A donor with 23 nuclei, in a field

An electron spin 1/2 has H = 300 Sᶻ + Σ A S·I (model values, MHz) with 1 × ³¹P (I = 1/2, A = 30), 4 × ²⁹Si (I = 1/2, A = 15), 6 × ²⁹Si (I = 1/2, A = 10) and 12 × ²⁹Si (I = 1/2, A = 1). Bound the lowest energy E at M = Sᶻ + Σ Iᶻ = −7, 0 and 6.

Bounds are rounded outwards (lower ones down, upper ones up), and the pieces' minima and the coefficients in Hψ/ψ are rounded down. Gains and percentages come from the printed bounds.

A star of bonds has no sign problem, so by Perron–Frobenius each group's total spin K is maximal in the lowest state, K = (1/2, 2, 3, 6). Give each a piece A S·K + βSᶻ − μm, with m = Sᶻ + Kᶻ. These sum to H − μM if Σβ = 300 + 3μ, and then E ≥ μM + the sum of their minima. Their lower Breit–Rabi levels are −A/4 − μm − ½√(A²(K+½)² + 2Aβm + β²), or AK/2 ± β/2 − μm in the stretched states m = ±(K+½). With μ = 0, β = (121, 98, 73, 8) gives E ≥ −69.832 − 65.840 − 53.008 − 7.219 = −195.899 at every M.

Barta's bound is E ≥ min Hψ/ψ for any ψ > 0, with the off-diagonal elements made negative. View a group as 2K qubits with n up, and take ψ = Π zⁿ. To the diagonal energy, flip-flops add −Σ|A|z(2K − n)/2 with the electron up, and −Σ|A|n/(2z) with it down.

M = −7. The basis state Sᶻ = −1/2, Kᶻ = (1/2, 2, −3, −6) gives E ≤ −(300 + 30×1/2 + 15×2 − 10×3 − 1×6)/2 = −154.5. With μ = −6.2 the minima are:
  A = 30, β = 88, at m = 0: −7.5 − ½√(30² + 88²) ≥ −53.987
  A = 15, β = 96, at m = 3/2: −3.75 + 9.3 − ½√(37.5² + 4320 + 96²) ≥ −55.570
  A = 10, β = 97, at m = −5/2: −2.5 − 15.5 − ½√(35² − 4850 + 97²) ≥ −56.027
  A = 1, β = 0.4, at m = −13/2 (stretched): 3 − 0.2 − 40.3 ≥ −37.500
So E ≥ −53.987 − 55.570 − 56.027 − 37.500 + 43.4 = −159.684. With z = (5.4, 5.18, 1.27, 0.0592), Hψ/ψ is at least:
  electron up, Σn = 4: −165.356 + 96n₁ + 46.35n₂ + 11.35n₃ + 0.529n₄, least at (0, 0, 0, 4): −163.24
  electron down, Σn = 5: −109.5 − 17.778n₁ − 8.948n₂ − 8.938n₃ − 8.946n₄, least at (1, 4, 0, 0): −163.07
So E ≥ −163.24 by Barta. Diagonalizing 60 states certifies [−156.3228, −156.3227], with ⟨Kᶻ⟩ ≈ (0.49, 1.82, −2.81, −6.00).

M = 0. The basis state Sᶻ = −1/2, Kᶻ = (1/2, 2, 3, −5) gives E ≤ −(300 + 30×1/2 + 15×2 + 10×3 − 1×5)/2 = −185. With μ = −0.65 the minima are:
  A = 30, β = 115.05, at m = 0: −7.5 − ½√(30² + 115.05²) ≥ −66.949
  A = 15, β = 94, at m = 3/2: −3.75 + 0.975 − ½√(37.5² + 4230 + 94²) ≥ −62.926
  A = 10, β = 70, at m = 5/2: −2.5 + 1.625 − ½√(35² + 3500 + 70²) ≥ −49.929
  A = 1, β = 19, at m = −9/2: −0.25 − 2.925 − ½√(6.5² − 171 + 19²) ≥ −10.795
So E ≥ −66.949 − 62.926 − 49.929 − 10.795 = −190.599. With z = (4.2, 4.2, 4.2, 4.2), Hψ/ψ is at least:
  electron up, Σn = 11: −230.7 + 78n₁ + 39n₂ + 26n₃ + 2.6n₄, least at (0, 0, 0, 11): −202.1
  electron down, Σn = 12: −109.5 − 18.572n₁ − 9.286n₂ − 6.191n₃ − 0.62n₄, least at (1, 4, 6, 1): −202.982
So E ≥ −202.982 by Barta. Diagonalizing 140 states certifies [−186.66999, −186.66998], with ⟨Kᶻ⟩ ≈ (0.50, 2.00, 3.00, −5.00).

M = 6. The basis state Sᶻ = −1/2, Kᶻ = (1/2, 2, 3, 1) gives E ≤ −(300 + 30×1/2 + 15×2 + 10×3 + 1×1)/2 = −188. With μ = −0.46 the minima are:
  A = 30, β = 115, at m = 0: −7.5 − ½√(30² + 115²) ≥ −66.925
  A = 15, β = 92, at m = 3/2: −3.75 + 0.69 − ½√(37.5² + 4140 + 92²) ≥ −62.243
  A = 10, β = 69, at m = 5/2: −2.5 + 1.15 − ½√(35² + 3450 + 69²) ≥ −49.920
  A = 1, β = 22.62, at m = 3/2: −0.25 + 0.69 − ½√(6.5² + 67.86 + 22.62²) ≥ −12.028
So E ≥ −66.925 − 62.243 − 49.920 − 12.028 − 2.76 = −193.876. With z = (5.8, 6.6, 10, 110), Hψ/ψ is at least:
  electron up, Σn = 17: −1135.5 + 102n₁ + 57n₂ + 55n₃ + 55.5n₄, least at (0, 0, 6, 11): −195
  electron down, Σn = 18: −109.5 − 17.587n₁ − 8.637n₂ − 5.5n₃ − 0.505n₄, least at (1, 4, 6, 7): −198.17
So E ≥ −198.17 by Barta. Diagonalizing 80 states certifies [−189.66582, −189.66581], with ⟨Kᶻ⟩ ≈ (0.50, 2.00, 3.00, 1.00).

Each bound's distance from the upper end of E's enclosure, relative to that end's gain below the basis state. The last two bounds optimize a log ψ that is quadratic in the n's:
M | gain | pieces | Barta | quadratic, lower | quadratic, upper
−7 | 1.8227 | 184% | 380% | −156.410 (4.8%) | −156.3186 (0.22%)
0 | 1.66998 | 235% | 977% | −186.99 (19%) | −186.66995 (<0.01%)
6 | 1.66581 | 253% | 511% | −189.89 (13%) | −189.66581 (<0.01%)